Ising model on the simple cubic lattice: how to share the energy among clusters

The infinite simple cubic lattice consists of the integer points (x, y, z), with metric R² = x² + y² + z². Each site has a spin σ = ±1, and H = Σ J σᵢσⱼ − Σ h σᵢ, counting each pair once, with couplings labelled by symmetry class.

class | R² | example | pairs per site
1 | 1 | (0,0,0) to (1,0,0) | 3
2 | 2 | (0,0,0) to (1,1,0) | 6
4 | 4 | (0,0,0) to (2,0,0) | 3

Bound the ground-state energy per site, E₀, for (J₁, J₂, J₄, h) = (8, 4, 1, 25), (10, 9, 8, 97) and (8, 4, 3, 37).

Lower bounds given as decimals are rounded down. Gaps come from the printed bounds.

With spatial averages M = ⟨σ⟩ and C = ⟨σᵢσⱼ⟩, the energy per site is E = 3J₁C₁ + 6J₂C₂ + 3J₄C₄ − hM. If a cluster's energy ε averages to E over its symmetry images, then E₀ ≥ min ε. Equal shares divide each coefficient by the number of such terms in the cluster. Optimized shares, from a linear program, move weight between terms that are congruent under the lattice's symmetries. Consistent marginals also allow differences of congruent products that are not in H, which average to zero too. Every bound is checked exactly on all states. The clusters need not be nested, and a site's letter also stands for its value.

sites | cluster | terms in M, C₁, C₂, C₄ | states up to symmetry
7 | a (0,0,−1), b (0,−1,0), c (−1,0,0), d (0,0,0), e (1,0,0), f (0,1,0), g (0,0,1) | 7, 6, 12, 3 | 20
8 | a (0,−1,0), b (−1,0,0), c (1,0,0), d (0,1,0), e (0,−1,1), f (−1,0,1), g (1,0,1), k (0,1,1) | 8, 4, 8, 4 | 34
10 | a (0,0,−1), b (1,0,−1), c (0,−1,0), d (1,−1,0), e (0,0,0), f (1,0,0), g (0,1,0), k (1,1,0), l (0,0,1), m (1,0,1) | 10, 13, 16, 4 | 123
12 | a (0,0,0), b (1,0,0), c (2,0,0), d (0,1,0), e (1,1,0), f (2,1,0), g (0,0,1), k (1,0,1), l (2,0,1), m (0,1,1), o (1,1,1), p (2,1,1) | 12, 20, 22, 4 | 378
13 | a (0,0,0), b (1,0,0), c (2,0,0), d (0,1,0), e (1,1,0), f (2,1,0), g (0,2,0), k (1,2,0), l (2,2,0), m (1,0,1), o (0,1,1), p (2,1,1), r (1,2,1) | 13, 16, 24, 8 | 1236

The 7-site cluster can be checked by hand. The table below lists its states up to symmetry, with their sums of the terms in M, C₁, C₂, C₄, and their energies.
For (8, 4, 1, 25), equal shares for (M, C₁, C₂, C₄) are (−25/7, 4, 2, 1), which gives ε₁ ≥ −124/7. Adding (25/56)(a + b + c + e + f + g) − (75/28)d, which averages to 0, gives ε₁′ ≥ −53/4.
For (10, 9, 8, 97), equal shares are (−97/7, 5, 9/2, 8), which gives ε₂ ≥ −277/7. Adding −(2/7)(a + b + c + e + f + g) + (12/7)d, which averages to 0, gives ε₂′ ≥ −269/7.
For (8, 4, 3, 37), equal shares are (−37/7, 4, 2, 3), which gives ε₃ ≥ −146/7. Adding (23/56)(a + b + c + e + f + g) − (69/28)d, which averages to 0, gives ε₃′ ≥ −67/4.

abcdefg | sums of its terms | 7ε₁ | 4ε₁′ | 14ε₂ | 7ε₂′ | 7ε₃ | 4ε₃′
+++++++ | 7, 6, 12, 3 | 182 | 104 | 154 | 77 | 140 | 80
++++++− | 5, 4, 4, 1 | 50 | 25 | −326 | −159 | 4 | −1
+++++−− | 3, 2, 0, −1 | −26 | −22 | −554 | −269 | −76 | −50
++++−−− | 1, 0, 0, −3 | −46 | −37 | −530 | −253 | −100 | −67
+++−+++ | 5, −6, 12, 3 | −104 | −38 | −298 | −173 | −122 | −50
+++−++− | 3, −4, 4, 1 | −124 | −53 | −498 | −269 | −146 | −67
+++−+−− | 1, −2, 0, −1 | −88 | −36 | −446 | −239 | −114 | −52
+++−−−− | −1, 0, 0, −3 | 4 | 13 | −142 | −83 | −26 | −5
++−+−++ | 3, 2, −4, 3 | −54 | −38 | −358 | −171 | −48 | −34
++−+−+− | 1, 0, −4, 1 | −74 | −53 | −334 | −155 | −72 | −51
++−+−−− | −1, −2, 0, −1 | −38 | −36 | −58 | −13 | −40 | −36
++−−−++ | 1, −2, −4, 3 | −116 | −52 | −250 | −141 | −86 | −36
++−−−+− | −1, 0, −4, 1 | −24 | −3 | 54 | 15 | 2 | 11
++−−−−− | −3, 2, 0, −1 | 124 | 78 | 610 | 297 | 146 | 90
+−−+−−+ | −1, −2, −4, 3 | −66 | −52 | 138 | 85 | −12 | −20
+−−+−−− | −3, −4, 4, 1 | 26 | −3 | 666 | 353 | 76 | 27
+−−−−−+ | −3, 2, −4, 3 | 96 | 62 | 806 | 395 | 174 | 106
+−−−−−− | −5, 4, 4, 1 | 300 | 175 | 1614 | 803 | 374 | 217
−−−+−−− | −5, −6, 12, 3 | 146 | 62 | 1642 | 845 | 248 | 122
−−−−−−− | −7, 6, 12, 3 | 532 | 304 | 2870 | 1435 | 658 | 376

For (8, 4, 1, 25), take σ = −1 only where 4x + 5y − z ≡ 0, 2, 4, 7 mod 10 (10-site cell). Its moments (M, C₁, C₂, C₄) are (1/5, −1/5, −1/5, 7/15), so E₀ ≤ −66/5. The table gives a lowest state of each cluster under equal shares, and its lower bounds. Gaps, in brackets, are relative to the ordering energy (a uniformly random configuration’s energy minus this one’s), 66/5. An entry “same” repeats the bound to its left.

sites | lowest state | equal | optimized | marginals
7 | +++−++− | −124/7 (34%) | −53/4 (0.38%) | same
8 | +−−+−++− | −45 (241%) | same | same
10 | +−−+++−++− | −254/13 (48%) | −109/8 (3.2%) | −67/5 (1.5%)
12 | ++−+−+−+++−+ | −2527/165 (16%) | −57/4 (8.0%) | same
13 | +++−−−+++−++− | −270/13 (57%) | −76/5 (15%) | −67/5 (1.5%)

So −53/4 ≤ E₀ ≤ −66/5. On 7 sites equal shares pick +++−++−, which, averaged over the cluster's symmetries, gives ⟨d⟩ = −1 but ⟨a⟩ = 2/3, although these are congruent. On 10 sites optimized shares still allow ++++−−++++ (1/8), +++−+−+−−+ (1/4), +++−−++−−+ (1/4), +−−+++−−−− (1/4) and +−−++−−++− (1/8), which give ⟨adek⟩ = −1/4 but ⟨abcg⟩ = 0.

For (10, 9, 8, 97), take σ = −1 only where 2x + 9y − z ≡ 0, 1, 6, 7, 12, 15 mod 20 (20-site cell). Its moments are (2/5, 1/15, 1/15, −1/5), so E₀ ≤ −38. Gaps, in brackets, are relative to the ordering energy, 38.

sites | lowest state | equal | optimized | marginals
7 | +++++−− | −277/7 (4.1%) | −269/7 (1.1%) | same
8 | +−−+−++− | −60 (58%) | same | same
10 | +−+−++−+−+ | −3271/65 (32%) | −931/23 (6.5%) | −593/15 (4.0%)
12 | ++−++−−++−++ | −1823/33 (45%) | −45 (18%) | −391/9 (14%)
13 | ++++−−−++−+++ | −2603/52 (32%) | −41 (7.9%) | −39.721 (4.5%)

So −269/7 ≤ E₀ ≤ −38. On 10 sites optimized shares still allow +++++−+−−+ (12/23), ++++−−++−− (2/23), +++−++−+−− (4/23), +++−++−−−+ (2/23) and +−+−++−+−+ (3/23), which give ⟨ace⟩ = −1/23 but ⟨abe⟩ = −5/23.

For (8, 4, 3, 37), take σ = −1 only where x + y − z ≡ 0 mod 3 (3-site cell). Its moments are (1/3, −1/3, 1/3, −1/3), so E₀ ≤ −46/3. Gaps, in brackets, are relative to the ordering energy, 46/3.

sites | lowest state | equal | optimized | marginals
7 | +++−++− | −146/7 (36%) | −67/4 (9.2%) | same
8 | +−−+−++− | −39 (154%) | same | same
10 | +−+−++−+−+ | −1426/65 (43%) | −222/13 (11%) | same
12 | ++−−++−+++−− | −20.404 (33%) | −149/8 (21%) | −35/2 (14%)
13 | ++++−−−++−+++ | −276/13 (38%) | −94/5 (23%) | −16.661 (8.7%)

So −16.661 ≤ E₀ ≤ −46/3. On 12 sites optimized shares still allow ++++−−−−++++ (3/16), ++−++−−++−−+ (1/4), ++−+−+−+++−+ (3/8), ++−−++−+++−− (1/16), ++−−++−++−+− (1/16) and ++−−+−−−+++− (1/16), which give ⟨abe⟩ = −1/8 but ⟨abd⟩ = −1/4.

The linear programs for the two largest clusters took 0.2 s on 12 sites and 1 s on 13 sites.